A one-dimensional complex ABC with contact forces

The real line holds one particle A of mass 5 and charge −1, one particle B of mass 1 and charge 1 and one particle C of mass 3 and charge 6. H = Σpᵢ²/2mᵢ + Σgᵢⱼδ(xᵢ − xⱼ) over three pairs (ħ = 1), with the charges' products g(AB) = −1, g(AC) = −6 and g(BC) = 6. Is ABC stable, and where is the bottom E of its spectrum?

Decimal bounds are rounded outwards (lower ones down, upper ones up). Percentages come from the printed bounds.

A pair of reduced mass μ has the cusp exp(−κ|x|), with κ = −μg: κ(AB) = 1 × 5/6 = 5/6, κ(AC) = 6 × 15/8 = 45/4 and κ(BC) = −6 × 3/4 = −9/2. So AB is bound at −½ × 5/6 × 1 = −5/12 and AC is bound at −½ × 45/4 × 6 = −135/4.

Hall–Post: the internal kinetic energy is the sum of the pairs' relative ones with weights (mᵢ + mⱼ)/9, and each weight divides that pair's energy. Dropping the BC repulsion leaves E ≥ −(5/12)/(2/3) − (135/4)/(8/9) = −1235/32 = −38.59375.

Barta: E is at least the least Hψ/ψ of any positive ψ. The product ψ of the three cusps cancels every δ, and decays in each gap at the rate a = Σκ of the pairs spanning it. With vᵢ = −∂ᵢ ln ψ/mᵢ, the three orderings up to reflection have
ordering | a | v | Hψ/ψ = −Σ½mv²
ABC | 145/12, 27/4 | −29/12, 16/3, 9/4 | −4205/288 − 128/9 − 243/32 = −437/12
ACB | 145/12, −11/3 | −29/12, 21/4, −11/3 | −4205/288 − 1323/32 − 121/18 = −188/3
BAC | −11/3, 27/4 | 11/3, −25/12, 9/4 | −121/18 − 3125/288 − 243/32 = −151/6
The least value, in ACB, proves E ≥ −188/3 ≥ −62.66667. The rate between B and AC is −11/3, so ψ is not normalizable and is no trial state.

The v need not be a gradient. Squaring ∂ᵢ + mᵢvᵢ proves E ≥ −max Σ½mv² whenever the separation speeds of two neighbours, before and after their exchange, add up to at least −2g: 2 for AB, 12 for AC and −12 for BC. The optimum rounds to this, with v reversed and negated in mirror images.
ordering | v | Σ½mv²
ABC | −1.36, 4.51, 0.75 | 15.6378
ACB | −2.25, 3.75, 0 | 33.75
BAC | 0, −2.25, 3.75 | 33.75
In ACB, for instance, AC has 6 + 6 = 12 with CAB and CB has −3.75 − 3.76 = −7.51 with ABC. Hence E ≥ −33.75.

For an upper bound, let the rate in a gap depend freely on the two groups that it separates: a = 11.3 for A–BC, 0.01 for B–AC and 11.2 for C–AB.
ordering | probability | v | Σ½mv² | contacts Σga
ABC | 0.0004 | −2.26, 0.1, 56/15 | 33.68 | −11.3 + 67.2 = 55.9
ACB | 0.4976 | −2.26, 1129/300, 0.01 | 34.01 | −67.8 + 0.06 = −67.74
BAC | 0.5020 | −0.01, −2.238, 56/15 | 33.43 | −0.01 − 67.2 = −67.21
The unrounded entries give E ≤ −33.69963, and sums of 3, 8 and 24 such functions give −33.74964, −33.74969 and −33.74980 (0.28 s).

Against E ≤ −135/4, the energy of separated fragments, relative gaps are 14% for Hall–Post, 86% for Barta and 0% for the unrounded v, whose bound is −33.75 (5 ms). Dropping the BC repulsion lowers that to −34.195.

Thresholds are −135/4 for B + AC, −5/12 for C + AB and 0 for A + BC. The lower bound equals a threshold, so E = −135/4 exactly and nothing is bound below it.